Replacing the long-range repulsion in an acyclic C₉H₁₁ radical by a short-range lower bound

The molecule is C₉H₁₁, with the SMILES [CH2]C(=C)C(=C)C=CC=C. Its nine carbons, numbered in that order, have one π orbital each, and the eight bonds are 1–2–3, 4–5, 6–7–8–9, 2–4 and 4–6. The Hamiltonian is H = −t Σ hᵢⱼ + U Σ nᵢ↑nᵢ↓ + Σ Vᵢⱼ(nᵢ − 1)(nⱼ − 1), where hᵢⱼ = Σσ (c†ᵢσ cⱼσ + h.c.) hops along a bond. Here t = 2.4 eV and U = 11.13 eV. The geometry is idealized as flat, with bonds of 1.4 Å and 120° angles; 1–2–4–5, 2–4–6–7, 4–6–7–8 and 6–7–8–9 are trans. The last sum has each pair of atoms once. At r Å apart, Vᵢⱼ is the Mataga–Nishimoto form U/(1 + Ur/14.4) rounded to 0.01 eV, which at the shortest distances gives 5.35 eV at 1.40 Å, 3.87 eV at 2.425 Å and 3.52 eV at 2.80 Å.

E₀ is the lowest energy of this finite Pariser–Parr–Pople model with nine π electrons. How much of the repulsion can a short-range model keep, while staying below it as an operator?

Bounds are rounded outwards (lower ones down, upper ones up), and the uniform repulsion W is rounded down. Errors come from the printed numbers.

Up to one-body terms the repulsion is ½Σᵢⱼ Vᵢⱼnᵢnⱼ, with Vᵢᵢ = U. Some of its rows are:
atom 1: 11.13, 5.35, 3.87, 3.87, 2.88, 3.52, 2.62, 2.27, 1.87
atom 2: 5.35, 11.13, 5.35, 5.35, 3.87, 3.87, 2.88, 2.34, 1.95
atom 3: 3.87, 5.35, 11.13, 3.87, 3.52, 2.88, 2.34, 1.95, 1.68
atom 4: 3.87, 5.35, 3.87, 11.13, 5.35, 5.35, 3.87, 2.88, 2.34
atom 5: 2.88, 3.87, 3.52, 5.35, 11.13, 3.87, 3.52, 2.62, 2.27
atom 6: 3.52, 3.87, 2.88, 5.35, 3.87, 11.13, 5.35, 3.87, 2.88
atom 7: 2.62, 2.88, 2.34, 3.87, 3.52, 5.35, 11.13, 5.35, 3.87
atom 8: 2.27, 2.34, 1.95, 2.88, 2.62, 3.87, 5.35, 11.13, 5.35

Put xᵢ = nᵢ − 1, so that Σxᵢ = 0; all eigenvalues below are on such neutral vectors. If V − W is positive semidefinite on them, dropping ½x·(V − W)x can only lower the energy. This is Onsager's argument, and it leaves the repulsion W and a one-body potential. The simpler model's ground state, tried in the full H, also gives an upper bound. A uniform on-site W can be as large as V's least eigenvalue, 4.614 eV, whose charge pattern is (0.21, −0.53, 0.19, 0.62, −0.26, −0.37, 0.21, −0.08, 0.02). With W = 4.61 eV, the dropped term's mean in H's numerical ground state is spread over V's eigenvectors as follows.

eigenvalue v | ⟨x²⟩ along it | ½(v − 4.61)⟨x²⟩
4.614 | 0.5198 | 0.001
5.062 | 0.4893 | 0.111
5.526 | 0.4308 | 0.197
6.136 | 0.3860 | 0.295
6.952 | 0.2045 | 0.239
8.080 | 0.1925 | 0.334
9.641 | 0.0859 | 0.216
14.842 | 0.0380 | 0.194

A small semidefinite program then chooses, for each of three ranges, a W that is positive semidefinite on neutral vectors and makes that mean nearly least, and V − W ⪰ 0 is checked exactly after rounding. The table has each entry where some W isn't 0.

atom or pair | V | W on-site | W up to one bond | W up to two bonds
1 | 11.13 | 7.07 | 6.15 | 8.57
2 | 11.13 | 3.45 | 5.70 | 8.13
3 | 11.13 | 7.04 | 7.08 | 7.85
4 | 11.13 | 4.26 | 6.06 | 6.93
5 | 11.13 | 5.36 | 6.57 | 6.64
6 | 11.13 | 4.50 | 5.70 | 5.86
7 | 11.13 | 5.15 | 5.77 | 7.71
8 | 11.13 | 4.19 | 6.62 | 8.99
9 | 11.13 | 6.93 | 7.71 | 9.92
1–2 | 5.35 | 0 | 0.36 | 2.74
2–3 | 5.35 | 0 | 0.82 | 2.42
2–4 | 5.35 | 0 | 0.74 | 1.91
4–5 | 5.35 | 0 | 0.76 | 1.19
4–6 | 5.35 | 0 | 0.70 | 0.93
6–7 | 5.35 | 0 | 0.46 | 1.07
7–8 | 5.35 | 0 | 0.62 | 2.79
8–9 | 5.35 | 0 | 1.57 | 3.77
1–3 | 3.87 | 0 | 0 | 1.51
1–4 | 3.87 | 0 | 0 | 0.89
2–5 | 3.87 | 0 | 0 | 0.32
2–6 | 3.87 | 0 | 0 | 0.28
3–4 | 3.87 | 0 | 0 | 0.72
4–7 | 3.87 | 0 | 0 | 0.17
5–6 | 3.87 | 0 | 0 | −0.22
6–8 | 3.87 | 0 | 0 | 0.39
7–9 | 3.87 | 0 | 0 | 1.88

Each interacting model's energy is certified by Barta's inequality in Lieb's cone of spin-reflection-positive states, in about 0.07 s. The best determinant found gives −12.839 eV, which is 1.717 eV above the last row's upper bound. Errors are measured from that bound, as shares of this correlation energy.

W | largest eigenvalue of V − W | dropped term's mean in H's state | Σ⟨nᵢ↑nᵢ↓⟩ in the simpler model | E₀ ≥ | E₀ ≤ | lower bound's error
none (Hartree) | 14.84 | 6.997 | 2.12 | −24.421 | −11.363 | 575%
uniform on-site | 10.23 | 1.587 | 1.39 | −16.354 | −14.305 | 105%
on-site | 9.61 | 1.050 | 1.29 | −15.730 | −14.409 | 68%
up to one bond | 6.97 | 0.461 | 1.23 | −15.049 | −14.522 | 29%
up to two bonds | 1.95 | 0.219 | 1.20 | −14.783 | −14.550 | 13%
all of V | 0.00 | 0.000 | 1.17 | −14.557 | −14.556 | –

Cutting V off in the fluctuations x, while keeping the one-body potential, isn't safe. Taking U alone or U and the bonds' Vᵢⱼ as W leaves least eigenvalues of −6.52 and −7.44 eV in V − W, and gives energies of about −9.940 and −14.538 eV, both above E₀.